Enclosing the natural occupation numbers of the phenylthiyl radical

The phenylthiyl radical, C₆H₅S, is the planar ring C(S)–CH–CH–CH–CH–CH, numbered 1 to 6 in that order, with S7 on C1. The ring atoms lie on a circle in the yz plane, with z pointing from its centre to C1 and numbers increasing from +z towards +y, and outside bonds are radial. Its bonds, and their symmetric copies, are C1–C2 = 1.42, C2–C3 = 1.39, C3–C4 = 1.40, C1–S7 = 1.73 and C–H = 1.09 Å. Ĥ is the Coulomb Hamiltonian of 7 π electrons (50 more are frozen) in 7 orbitals: π₁² π₂² π₃² π₄¹ of Hartree–Fock (ROHF) in cc-pVDZ, and the 3 virtual π combinations closest to the STO-3G space. Its rounded integrals define a finite-basis problem, not the continuum one. Energies are in mEh, with totals counted from E(ROHF) = −627.650 Eh. The spin-averaged Fock levels are π₁ −520 (21% on C1), π₂ −377, π₃ −351, π₄ −177 (87% on S7), π₅ 224 (34% on C4), π₆ 230 and π₇ 447. Percentages are uncertified weights of orbitals on atoms and, below, of vectors in excitations i → a of the ROHF determinant (only the largest are listed).

ψ is the lowest of 404 ²B₁ states (in C₂v), and n₁ ≥ … ≥ n₇ are the eigenvalues of its spin-summed one-electron density matrix. Given sharp floors L under its energy and β under the next level, bound them from the energies E and occupations of trial states φ: configuration interaction truncated by excitation rank. Bounds are rounded outwards. Widths are taken from the printed bounds; other table entries, intermediate steps and diagnostics use unrounded values.

As an exception, sums of occupations come from their rounded bounds. The margin (±) from Weyl's inequality is rounded up.

The second ²B₁ level (46% π₂ → π₄), rounded down, is β = 70. A verified Cholesky factorization of Ĥ − β plus a rank-one term proves that only ψ lies below it (this step needs the whole matrix, and is not timed below). A converged Temple bound gives L ≈ −67.9091. By Eckart, the angle between φ and ψ has sin²θ ≤ (E − L)/(β − L). Half of any orbital's occupation is a probability, sin²α, and no measurement separates two states by more than their angle, so α moves by at most θ. By min–max this holds for each n_k.

CISDT lies 2.7433 above L, so θ ≤ arcsin √(2.7433/137.909) ≈ 0.1416. Its n₅ = 0.0711 has α = 0.1896, so ψ's lies between 2 sin²(0.1896 − θ) and 2 sin²(0.1896 + θ), in [0.004, 0.212]. Its n₃ = 1.9302 has α = 1.3829, so ψ's lies between 2 sin²(1.3829 − θ) and 2 sin²(1.3829 + θ), in [1.790, 1.996]. Weyl's inequality with the trace distance gives only n₅ = 0.0711 ± 0.283, which does not even prove it positive. The last column divides by the uncertified true n₅ = 0.0792.
φ | dimension | ms to find φ | E − L | θ ≤ | true θ (uncertified) | n₃ of φ | of ψ | n₅ of φ | of ψ | width/n₅
ROHF | 1 | <0.1 | 67.9 | 0.778 | 0.33 | 2 | [1.015, 2] | 0 | [0, 0.985] | 12
CIS | 15 | 0.2 | 64.2 | 0.751 | 0.30 | 1.9886 | [0.918, 2] | 0.0114 | [0, 1.082] | 14
CISD | 89 | 0.6 | 4.43 | 0.181 | 0.067 | 1.9356 | [1.751, 2] | 0.0655 | [0, 0.252] | 3.2
CISDT | 239 | 3 | 2.74 | 0.142 | 0.046 | 1.9302 | [1.790, 1.996] | 0.0711 | [0.004, 0.212] | 2.6
CISDTQ | 361 | 6 | 0.0461 | 0.0183 | 0.0046 | 1.9220 | [1.907, 1.936] | 0.0790 | [0.065, 0.094] | 0.37
CISDTQ5 | 399 | 7 | 0.0236 | 0.0131 | 0.0031 | 1.9219 | [1.911, 1.932] | 0.0791 | [0.069, 0.090] | 0.27

With CISDTQ5's θ ≤ 0.0131:
occupation | φ's natural orbital | in φ | α | in ψ
n₁ | 100% π₁ | 1.9648 | 1.4377 | [1.957, 1.972]
n₂ | 100% π₂ | 1.9247 | 1.3756 | [1.914, 1.935]
n₃ | 100% π₃ | 1.9219 | 1.3719 | [1.911, 1.932]
n₄ | 99% π₄ | 0.9996 | 0.7852 | [0.973, 1.026]
n₅ | 100% π₅ | 0.0791 | 0.2002 | [0.069, 0.090]
n₆ | 100% π₆ | 0.0777 | 0.1984 | [0.067, 0.089]
n₇ | 100% π₇ | 0.0323 | 0.1274 | [0.026, 0.040]

The weak occupations, from n₅ on, add up to [0.162, 0.219], while 7 less the others gives [0.13, 0.25]. Between 0.02 and 1.98, a common rule for choosing active orbitals, lie n₁ to n₇, and provably no others. Lowering L by 0.1 would widen n₅ to [0.057, 0.105], by 1 to [0.025, 0.160] and by 10 to [0, 0.400].